A waveguide of width 4 with two bulges

x | 0 | 3 | 9 | 12 | 18 | 22 | 24 | 27 | 28 | 32 | 35 | 37 | 39
ceiling | 4 | 8 | 7 | 6 | 4 | 5 | 5 | 9 | 12 | 13 | 14 | 12 | 12
floor | 0 | 1 | 2 | 1 | 2 | 3 | 3 | 4 | 5 | 6 | 7 | 7 | 8

Two hard walls run straight between these heights, and level beyond them. Bound the eigenvalues λₙ of −∇² below the continuum.

Bounds are rounded outwards (lower ones down, upper ones up), and all levels with the potential V are rounded down. Gaps and percentages come from the printed numbers.

The continuum's edge is π²/16 = 0.6168503. A cross-section of width w costs at least V = π²/w², so the lowest level of −f″ + Vf is a lower bound. Trial states f(x) times the local transverse ground state instead see W = V + (π²(a² + ab + b²)/3 + (a − b)²/4)/w², where a and b are the floor's and ceiling's slopes. So every level of −f″ + Wf is an upper bound (Born–Huang).

x | w | a, b | Ww²
0 to 3 | 4 to 7 | 1/3, 4/3 | 16π²/9 + 1/4 = 17.80
3 to 9 | 7 to 5 | 1/6, −1/6 | 109π²/108 + 1/36 = 9.989
9 to 12 | 5 | −1/3, −1/3 | 10π²/9 = 10.97
12 to 18 | 5 to 2 | 1/6, −1/3 | 37π²/36 + 1/16 = 10.21
18 to 22 | 2 | 1/4, 1/4 | 17π²/16 = 10.49
22 to 24 | 2 | 0, 0 | π² = 9.870
24 to 27 | 2 to 5 | 1/3, 4/3 | 16π²/9 + 1/4 = 17.80
27 to 28 | 5 to 7 | 1, 3 | 16π²/3 + 1 = 53.64
28 to 32 | 7 | 1/4, 1/4 | 17π²/16 = 10.49
32 to 35 | 7 | 1/3, 1/3 | 10π²/9 = 10.97
35 to 37 | 7 to 5 | 0, −1 | 4π²/3 + 1/4 = 13.41
37 to 39 | 5 to 4 | 1/2, 0 | 13π²/12 + 1/16 = 10.75

At the energy edge − κ², the solution that decays on the left starts with f′/f = κ. By Sturm, a level lies lower exactly if f has a node or ends with f′/f < −κ. In unit steps, integrate with each step's least V at κ = 0.61, and with its largest W at κ = 0.54. The integration carries unrounded values.

to x | w there | least V | f′/f | largest W | f′/f
1 | 5 | 0.395 | 0.476 | 1.112 | 0.817
2 | 6 | 0.274 | 0.343 | 0.712 | 0.672
3 | 7 | 0.201 | 0.222 | 0.494 | 0.509
4 | 20/3 | 0.201 | 0.145 | 0.225 | 0.265
5 | 19/3 | 0.222 | 0.107 | 0.249 | 0.147
6 | 6 | 0.246 | 0.098 | 0.277 | 0.086
7 | 17/3 | 0.274 | 0.116 | 0.311 | 0.066
8 | 16/3 | 0.307 | 0.159 | 0.351 | 0.086
9 | 5 | 0.347 | 0.223 | 0.400 | 0.146
10 | 5 | 0.395 | 0.302 | 0.439 | 0.224
11 | 5 | 0.395 | 0.346 | 0.439 | 0.274
12 | 5 | 0.395 | 0.368 | 0.439 | 0.303
13 | 9/2 | 0.395 | 0.378 | 0.504 | 0.367
14 | 4 | 0.487 | 0.446 | 0.638 | 0.488
15 | 7/2 | 0.617 | 0.557 | 0.833 | 0.651
16 | 3 | 0.806 | 0.701 | 1.134 | 0.853
17 | 5/2 | 1.097 | 0.884 | 1.633 | 1.110
18 | 2 | 1.579 | 1.125 | 2.552 | 1.470
19 | 2 | 2.467 | 1.470 | 2.622 | 1.513
20 | 2 | 2.467 | 1.490 | 2.622 | 1.515
21 | 2 | 2.467 | 1.491 | 2.622 | 1.515
22 | 2 | 2.467 | 1.491 | 2.622 | 1.515
23 | 2 | 2.467 | 1.491 | 2.467 | 1.466
24 | 2 | 2.467 | 1.491 | 2.467 | 1.464
25 | 3 | 1.097 | 0.994 | 4.449 | 2.019
26 | 4 | 0.617 | 0.703 | 1.977 | 1.330
27 | 5 | 0.395 | 0.507 | 1.112 | 0.949
28 | 7 | 0.201 | 0.306 | 2.146 | 1.318
29 | 7 | 0.201 | 0.200 | 0.214 | 0.508
30 | 7 | 0.201 | 0.129 | 0.214 | 0.257
31 | 7 | 0.201 | 0.076 | 0.214 | 0.111
32 | 7 | 0.201 | 0.029 | 0.214 | −0.004
33 | 7 | 0.201 | −0.014 | 0.224 | −0.109
34 | 7 | 0.201 | −0.059 | 0.224 | −0.241
35 | 7 | 0.201 | −0.110 | 0.224 | −0.462
36 | 6 | 0.201 | −0.173 | 0.372 | −0.762
37 | 5 | 0.274 | −0.173 | 0.536 | −1.967
38 | 9/2 | 0.395 | −0.036 | 0.531 | node
39 | 4 | 0.487 | 0.195 | 0.672 | –

The first ends above −0.61 with no node, so no level is below 0.2447. The second has a node, so λ₁ ≤ 0.3253. These and finer steps give these levels, where with V only the first is a bound:

step | levels with V | with W
1 | 0.2548, 0.3072, 0.4039, 0.4653, 0.5991, 0.6040 | 0.3176, 0.3855, 0.5670, 0.5746
1/4 | 0.2608, 0.3213, 0.4239, 0.4812, 0.616136 | 0.3088, 0.3683, 0.5368, 0.5532
1/32 | 0.2628, 0.3258, 0.4305, 0.4862 | 0.3066, 0.3637, 0.5291, 0.5474

Cutting off a lead 1.5 widths down with a Robin wall of coefficient κ leaves a tail that costs at least its threshold minus κ². So λₙ is at least the smaller of that and the cut region's n-th level, which finite elements bound by Lehmann–Goerisch. The same functions, with tails that decay at the rate κ, give upper bounds. Binding is the edge minus the upper bound.

n | κ | lower | upper | binding/edge | gap/binding
1 | 0.5673 | 0.294893 | 0.294894 | 52.2% | 0.00031%
2 | 0.5107 | 0.355911 | 0.355913 | 42.3% | 0.00077%
3 | 0.3474 | 0.496069 | 0.496077 | 19.6% | 0.0066%
4 | 0.2906 | 0.532378 | 0.532380 | 13.7% | 0.0024%

Neumann cuts at x = 0 and 39 leave level 5 at or above 0.6697, so exactly four levels lie below the edge. Of the binding energies of the first four, in steps of 1/32, V gives 110%, 112%, 154% and 155%, and W gives 96%, 97%, 73% and 82%.